Rotational levels of ¹³³Cs³¹P up to J = 80

For the ³Σ⁻ state of ¹³³Cs³¹P, with electron spin ignored, let ρ = r/(3.322 Å) > 0 be the scaled bond length and z = 1 − 1/ρ. At rotational quantum number J, in cm⁻¹,

H_J = 0.06081(−d²/dρ² + J(J + 1)/ρ²) + V, V = 108300z² − 129000z³ − 68000z⁴ − 246000z⁵ + 5500000z⁶.

The constant B = 0.06081 belongs to the reduced mass 25.12 u. V was fitted to CCSD(T)/def2-TZVPP energies from 3.00 to 3.83 Å (rms error 0.6 cm⁻¹ about its unrounded minimum) and made to keep a single well outside that range; the rounded numbers define H_J.

Bound the lowest eigenvalue E(J) for J ≤ 80, and the rotational constant B₀ = 0.06081⟨1/ρ²⟩ of the J = 0 state. All claims are about this model, not about experiment.

Bounds, including the coefficients of linear ones, the range of B₀'s percentage change and any figure marked "at least", are rounded outwards (lower ones down, upper ones up). Gaps and percentages come from the printed numbers.

By Sturm's theorem V ≥ 86590z² for all z < 1. The right side is Kratzer's potential, 86590/ρ² − 173180/ρ + 86590. Its 1/ρ² term joins the centrifugal one, leaving a Coulomb problem at any J. With g = 86590/0.06081 = 1423943.43 and n = ½ + √(g + (J + ½)²),

E(J) ≥ 86590·(1 − g/n²).

At J = 0, n = 1193.791113 and E ≥ 72.5; at J = 80, n = 1196.503211 and E ≥ 464.3. The curve 86000z², also under V and with its own g = 1414241.08, gives a lower bound β on the next level when n is raised by 1.

Trial functions ρ^p exp(−bρ) have rational moments. For J = 0 take p = 1331.9 and b = 1330, so that (2663.8 − k)⟨zᵏ⁺¹⟩ = (3.8 − 2k)⟨zᵏ⟩ + k⟨zᵏ⁻¹⟩ and ⟨z⟩ = 0.00143, ⟨z²⟩ = 0.000376509, ⟨z³⟩ = 1.044×10⁻⁶, ⟨z⁴⟩ = 4.24×10⁻⁷, ⟨z⁵⟩ = 9.00×10⁻¹⁰ and ⟨z⁶⟩ = 7.95×10⁻¹⁰. The kinetic energy is 0.06081·1330²/2662.8 = 40.3961 and ⟨V⟩ = 40.7759 − 0.1346 − 0.0288 − 0.0002 + 0.0044. The sum ε, rounded up below, is an upper bound, and with the variance σ² Temple's lower bound is ε − σ²/(β − ε).

J | Kratzer's bound | p | b | ε | σ² | β | Temple's bound
0 | 72.5 | 1331.9 | 1330 | 81.013 | 5.41 | 216.5 | 80.972
20 | 98.0 | 1332.2 | 1330 | 106.484 | 5.38 | 241.9 | 106.444
40 | 172.0 | 1333.1 | 1330 | 180.403 | 5.33 | 315.7 | 180.363
60 | 294.2 | 1329.6 | 1325 | 302.570 | 5.37 | 437.7 | 302.529
80 | 464.3 | 1326.74 | 1320 | 472.652 | 5.36 | 607.3 | 472.611

At J = 80 the gap between the bounds, relative to the rotational energy 391.6, is 2.1% with Kratzer's curve (200 ms) and 0.010% with Temple's (80 ms, given β). Mixing in the powers ρ^(p−2) to ρ^(p+2) gives [472.640569, 472.640583], or 3.6×10⁻⁶% (5 ms, given β, p and b), and with ρ^(p−4) to ρ^(p+4) the gap is 2.6×10⁻⁷% (7 ms). Those nine functions give 81.001732 ≤ E(0) ≤ 81.001733, 106.472820 ≤ E(20) ≤ 106.472821, 180.391845 ≤ E(40) ≤ 180.391846, 302.558451 ≤ E(60) ≤ 302.558452 and 472.640580 ≤ E(80) ≤ 472.640581.

H_J is linear in λ = J(J + 1), so E is a minimum of linear functions and concave in λ. It lies above the chord from λ = 0 to 6480, and below the line given by the J = 0 trial function, whose ⟨1/ρ²⟩ is 2660²/(2663.8·2662.8). For all 81 values of J at once,

81.001 + 0.060438λ ≤ E(J) ≤ 81.013 + 0.0606595λ.

At J = 40 (λ = 1640) this reads 180.11932 ≤ E ≤ 180.49458. The chord loses 0.27 there, against 8.4 for Kratzer's curve.

B₀ is the slope at λ = 0, so it lies between the slopes of the chords on either side. The operator is just as well defined for the unphysical λ = ±¼. Thirteen functions give E ≥ 80.9865674295 at λ = −¼, E ≤ 81.0017323839 at 0 and E ≥ 81.0168973338 at ¼, so 0.060659799 ≤ B₀ ≤ 0.060659818. Zero-point motion thus changes the rotational constant of ¹³³Cs³¹P by −0.2471% to −0.2469%. Dunham's first-order estimate, with ω = 2√(0.06081·108300) and a₁ = −129000/108300 − 2, is B + 3B²(1 + a₁)/ω = 0.060660236, too high by at least 4.1×10⁻⁷.

Concavity also makes the rigid rotor E(0) + B₀λ an upper bound. Its certified excess, beside the usual centrifugal estimate (0.06081²/108300)λ², is:

J | excess | estimate
20 | [0.0060265, 0.0060366] | 0.00602310
40 | [0.091956, 0.091990] | 0.091835
60 | [0.458144, 0.458216] | 0.457387
80 | [1.43664, 1.43678] | 1.43374

At J = 80 the estimate is too low by at least 0.0028.

Gaps and ratios use the printed bounds unless stated. Intermediate decimals and uncertified values are each rounded from full precision.